Counting the vibrational levels of ⁸⁸Sr–²⁰⁰Hg

Let ρ = r/(4.4 Å) > 0 be the scaled separation in ⁸⁸Sr–²⁰⁰Hg, and u = 1/ρ. Without rotation, in cm⁻¹,

H = −B d²/dρ² + V, B = 0.01426, V = −103u⁶ − 4319u⁸ + 8178u¹⁰ − 5280u¹² + 1189u¹⁴.

B belongs to the reduced mass 61.06 daltons. V was fitted to counterpoise-corrected CCSD(T) energies in a diffuse triple-zeta basis from 3.6 to 12.6 Å (rms error 0.7% of the depth), so its coefficients are not the true long-range constants. The rounded numbers define H, whose continuum starts at 0.

Bound the number N of negative eigenvalues, and the scattering length of this model. All claims are about this model, not about experiment.

Bounds on the scattering length, and figures marked "at least" or "at most", are rounded outwards (lower ones down, upper ones up).

The substitution ψ(ρ) = ρφ(u) turns ⟨H⟩/B into ∫(φ′² + qφ²)du, where bound states have φ(0) = 0, and

q = V/(Bu⁴) ≈ −7223u² − 302900u⁴ + 573500u⁶ − 370300u⁸ + 83380u¹⁰.

The long tail is now a finite well, since q ≥ 0 beyond u ≈ 1.21251. Bargmann's bound is the integral of u|q| over that well, about 3903.01 + 160407.49 − 334904.15 + 254312.71 − 70162.57 = 13556.49, so N ≤ 13556.

The curve Au¹⁰ − Cu⁶ is solvable at zero energy, by u·exp(−√(A/B)u⁴/4) times Laguerre polynomials, and gains a level each time C/√(AB) passes 5, 13, 21, …. It lies under V for A = 370 and C = 898.4, as 795.4 − 4319u² + 7808u⁴ − 5280u⁶ + 1189u⁸ ≥ 0. Then C/√(AB) = 391.12, so N ≤ 49.

By Sturm's oscillation theorem, N is the number of nodes of the solution of φ″ = qφ that decays into the repulsive wall; it need not vanish at u = 0. Enclose q between staircases and integrate from a point beyond which q ≥ 0. The higher staircase, started with φ = 0, raises H and can only lose nodes. The lower one, started with φ′ = 0, can only gain them. On 6 steps of 0.21, with the phase 0.21√(−q) of each step in units of π:

u | q at most | phase | nodes so far | q at least | phase | nodes so far
1.26 to 1.05 | 8700 | – | 0 | −18900 | 9.19 | 9
1.05 to 0.84 | −18800 | 9.17 | 9 | −31700 | 11.90 | 21
0.84 to 0.63 | −23000 | 10.14 | 19 | −31700 | 11.90 | 33
0.63 to 0.42 | −7800 | 5.90 | 25 | −23100 | 10.16 | 43
0.42 to 0.21 | −800 | 1.89 | 27 | −7900 | 5.94 | 49
0.21 to 0 | 0 | – | 28 | −900 | 2.01 | 51

These staircases give 28 ≤ N ≤ 51. Once the two counts agree, no level crosses zero between the staircases, and the scattering length −4.4φ′(0)/φ(0) Å lies between theirs. Starting from u = 1.3:

steps | N | scattering length (Å) | time
16 | 35 to 44 | no bound | 50 ms
64 | 39 to 41 | no bound | 200 ms
256 | 39 to 40 | no bound | 20 ms
1024 | 40 | [27, 42] | 70 ms
4096 | 40 | [32.1, 35.1] | 300 ms
16384 | 40 | [33.20, 33.91] | 1.1 s

So ⁸⁸Sr–²⁰⁰Hg has exactly 40 vibrational levels in this model. Bargmann's integral is 339 times that, and the solvable curve has 9 too many. The semiclassical count, the integer part of ∫√(−q)du/π + 3/8 = 40.323, is right. Gribakin and Flambaum's estimate of the length is 19.3888(1 − tan 39.8229975π) = 31.44 Å, which is too low by at least 1.7 Å. Some other isotopes, with 16384 steps:

pair | B | semiclassical | N | scattering length (Å)
⁸⁶Sr–²⁰⁰Hg | 0.01449 | 40.00 | 40 | [575, 3587]
⁸⁷Sr–¹⁹⁹Hg | 0.01439 | 40.14 | 40 | [58.7, 61.5]
⁸⁸Sr–¹⁹⁹Hg | 0.01428 | 40.30 | 40 | [35.51, 36.31]
⁸⁸Sr–²⁰²Hg | 0.01422 | 40.38 | 40 | [29.20, 29.80]

Gaps and ratios use the printed bounds unless stated. Intermediate decimals and uncertified values are each rounded from full precision.